Free energy of the Ising model with couplings of both signs on the square lattice with two types of bond

The infinite square lattice has sites A, B, C and D in each cell (x,y). With a bare letter meaning cell 0, the bonds of type 1 are the translates of A–B, A–C, B–D and C–D; those of type 2 are the translates of A–B(−1,0), A–C(0,−1), B–D(0,−1) and C–D(−1,0). Each site has a spin + or −, and δᵢⱼ is 1 for equal spins and 0 otherwise. The Boltzmann weight has a factor (1/8)^δᵢⱼ for each bond of type 1 and (3/2)^δᵢⱼ for each bond of type 2. Up to a shift of the energy's zero, that is H = −ΣJσᵢσⱼ with βJ₁ = −1.040 and βJ₂ = 0.203. Z sums these weights on a box of N sites with free boundaries. Bound p = lim (ln Z)/N, which is −βf per site.

Bounds are rounded outwards (lower ones down, upper ones up). Gaps and percentages come from the printed numbers.

Label sublattices by x + y mod 2, and give the states +, − independent probabilities (115/116, 1/116) on A₀, B₁, C₁ and D₀; (1/116, 115/116) on A₁, B₀, C₀ and D₁. By Gibbs–Bogoliubov, p is at least any state's entropy plus its mean log weight, here 0.0496 + 0.0171 ln(1/8) + 0.9829 ln(3/2), so p ≥ 0.4125.

Order the sites by y, then x, then letter, and write the weight as a product of one factor W per site, which depends on that site and on a few earlier ones, its shield. Summing over the last site turns its W into a number R(shield), and so on backwards, so each site multiplies Z by between min R and max R. Moving a positive factor from some sites in one W to their translates in another leaves p unchanged, and can make R more even. Each site is numbered 0, and its shield 1, 2, … is the first k of its list.
A: B(−1,0), C(0,−1), D(−1,0), D(0,−1), C(1,−1), D(1,−1), C(2,−1), C(−1,0), D(2,−1), D(−2,0)
B: A, D(0,−1), C(1,−1), D(−1,0), D(1,−1), C(2,−1), D(2,−1), C(−1,0), C(3,−1), D(−2,0)
C: A, D(−1,0), B, C(1,−1), C(−1,0), D(1,−1), C(2,−1), D(−2,0), D(2,−1), C(−2,0)
D: C, B, C(1,−1), D(1,−1), D(−1,0), C(2,−1), C(−1,0), D(2,−1), D(−2,0), C(3,−1)
Shield states are listed up to reversing all spins.

With nothing moved, only the sites that interact with site 0 matter.
A: W = (3/2)^(δ₀₁ + δ₀₂), so R(++) = 9/4 + 1 = 13/4, R(+−) = 2×3/2 = 3.
B: W = (1/8)^δ₀₁ · (3/2)^δ₀₂, so R(++) = 3/16 + 1 = 19/16, R(+−) = 1/8 + 3/2 = 13/8.
C: W = (1/8)^δ₀₁ · (3/2)^δ₀₂, so R(++) = 3/16 + 1 = 19/16, R(+−) = 1/8 + 3/2 = 13/8.
D: W = (1/8)^(δ₀₁ + δ₀₂), so R(++) = 1/64 + 1 = 65/64, R(+−) = 2×1/8 = 1/4.
Hence 3 × 19/16 × 19/16 × 1/4 ≤ e^(4p) ≤ 13/4 × 13/8 × 13/8 × 65/64, and 0.014 ≤ p ≤ 0.542.

At k = 3, move factors from 1,2 of C to 0,3 of A; 1,3 of C to 1,0 of B and 1,2 of D to 0,3 of C.
A: W = (3/2)^(δ₀₁ + δ₀₂) · (3/4)^δ₀₃, so R(+++) = 27/16 + 1 = 43/16, R(++−) = 9/4 + 3/4 = 3, R(+−+) = R(+−−) = 9/8 + 3/2 = 21/8.
B: W = (1/8)^δ₀₁ · (3/2)^δ₀₂ · (3/8)^δ₀₁, so R(+++) = R(++−) = 9/128 + 1 = 137/128, R(+−+) = R(+−−) = 3/64 + 3/2 = 99/64.
C: W = (1/8)^δ₀₁ · (3/2)^δ₀₂ · (4/3)^δ₁₂ · (8/3)^δ₁₃ · 4^δ₀₃, so R(+++) = 8/3 + 32/9 = 56/9, R(++−) = 1/4 + 16/3 = 67/12, R(+−+) = 4/3 + 4 = 16/3, R(+−−) = 1/8 + 6 = 49/8.
D: W = (1/8)^(δ₀₁ + δ₀₂) · (1/4)^δ₁₂, so R(+++) = R(++−) = 1/256 + 1/4 = 65/256, R(+−+) = R(+−−) = 2×1/8 = 1/4.
Hence 21/8 × 137/128 × 16/3 × 1/4 ≤ e^(4p) ≤ 3 × 99/64 × 56/9 × 65/256, and 0.330 ≤ p ≤ 0.499.

At k = 4, move factors from 1,2 of B to 0,4 of A; 1,4 of B to 0,3 of A; 1,2 of C to 0,3 of A; 1,3 of C to 1,0 of B; 2,3 of C to 4,0 of B and 1,2 of D to 0,3 of C.
A: W = (3/2)^(δ₀₁ + δ₀₂) · (9/13)^δ₀₄ · (8/9)^δ₀₃ · (7/9)^δ₀₃, so R(++++) = 1.077 + 1 = 2.077, R(+++−) = 1.556 + 0.692 = 2.248, R(++−+) = 1.558 + 0.691 = 2.249, R(++−−) = 2.250 + 0.479 = 2.729, R(+−++) = R(+−−−) = 0.718 + 1.500 = 2.218, R(+−+−) = R(+−−+) = 1.037 + 1.038 = 2.075.
B: W = (1/8)^δ₀₁ · (3/2)^δ₀₂ · (13/9)^δ₁₂ · (9/8)^δ₁₄ · (4/11)^δ₀₁ · (17/15)^δ₀₄, so R(++++) = R(++−+) = 0.126 + 1.625 = 1.751, R(+++−) = R(++−−) = 0.0985 + 1.6370 ≈ 1.736, and otherwise R = 1.745.
C: W = (1/8)^δ₀₁ · (3/2)^δ₀₂ · (9/7)^δ₁₂ · (11/4)^δ₁₃ · (15/17)^δ₂₃ · (37/9)^δ₀₃, so R(++++) = R(+++−) = 18315/7616 + 1485/476 = 2475/448, R(++−+) = R(++−−) = 27/112 + 37/7 = 619/112, R(+−++) = R(+−+−) = 407/288 + 33/8 = 1595/288, R(+−−+) = R(+−−−) = 15/136 + 185/34 = 755/136.
D: W = (1/8)^(δ₀₁ + δ₀₂) · (9/37)^δ₁₂, so R(+−++) = R(+−+−) = R(+−−+) = R(+−−−) = 2×1/8 = 1/4, and otherwise R = 585/2368.
Hence, rounding outwards, 2.075 × 1.735 × 2475/448 × 585/2368 ≤ e^(4p) ≤ 2.729 × 1.751 × 755/136 × 1/4, and 0.397 ≤ p ≤ 0.473.

Next, arbitrary moved factors are optimized for each side separately, the lower one by a local search. The upper bound is then the Markov entropy decomposition, which replaces the entropy per site by that of a site given its shield. Gaps are relative to Δ = p + 0.1438, the gain over uniformly random states, which is 0.584 at the midpoint of the best bounds.
k | shield states | p ≥ | p ≤ | gap/Δ | time
2 | 8 | 0.014 | 0.542 | 90% | 0.06 s
3 | 16 | 0.369 | 0.479 | 19% | 0.08 s
4 | 32 | 0.408 | 0.466 | 9.9% | 0.1 s
5 | 64 | 0.425 | 0.453 | 4.8% | 0.1 s
6 | 128 | 0.426 | 0.452 | 4.5% | 0.1 s
7 | 256 | 0.434 | 0.447 | 2.2% | 0.2 s
8 | 512 | 0.434 | 0.447 | 2.2% | 0.4 s
9 | 1,024 | 0.435 | 0.446 | 1.9% | 2 s
10 | 2,048 | 0.435 | 0.446 | 1.9% | 6 s

The table's lower bounds first beat the product state's at k = 5. The Bethe approximation, 0.4182, lies 2.9% of Δ below the best lower bound. At k = 8, the upper bound is 0.542 with nothing moved, no better with one-site factors and 0.447 with pairs, as with all factors.

The local distribution that attains the k = 10 upper bound has, uncertified, ⟨δᵢⱼ⟩ = 0.032 on type 1 and ⟨δᵢⱼ⟩ = 0.776 on type 2, against 0.017 and 0.983 in the product state. With the weight (3/2)^(δᵢⱼ) changed to w^(δᵢⱼ), w = 9/8 gives p ≤ 0.258 and w = 2 gives p ≤ 0.702. As p is convex in ln w, with slope ⟨δᵢⱼ⟩ on type 2, chords to p ≥ 0.435 prove 0.61 ≤ ⟨δᵢⱼ⟩ ≤ 0.93, averaged over bonds of type 2.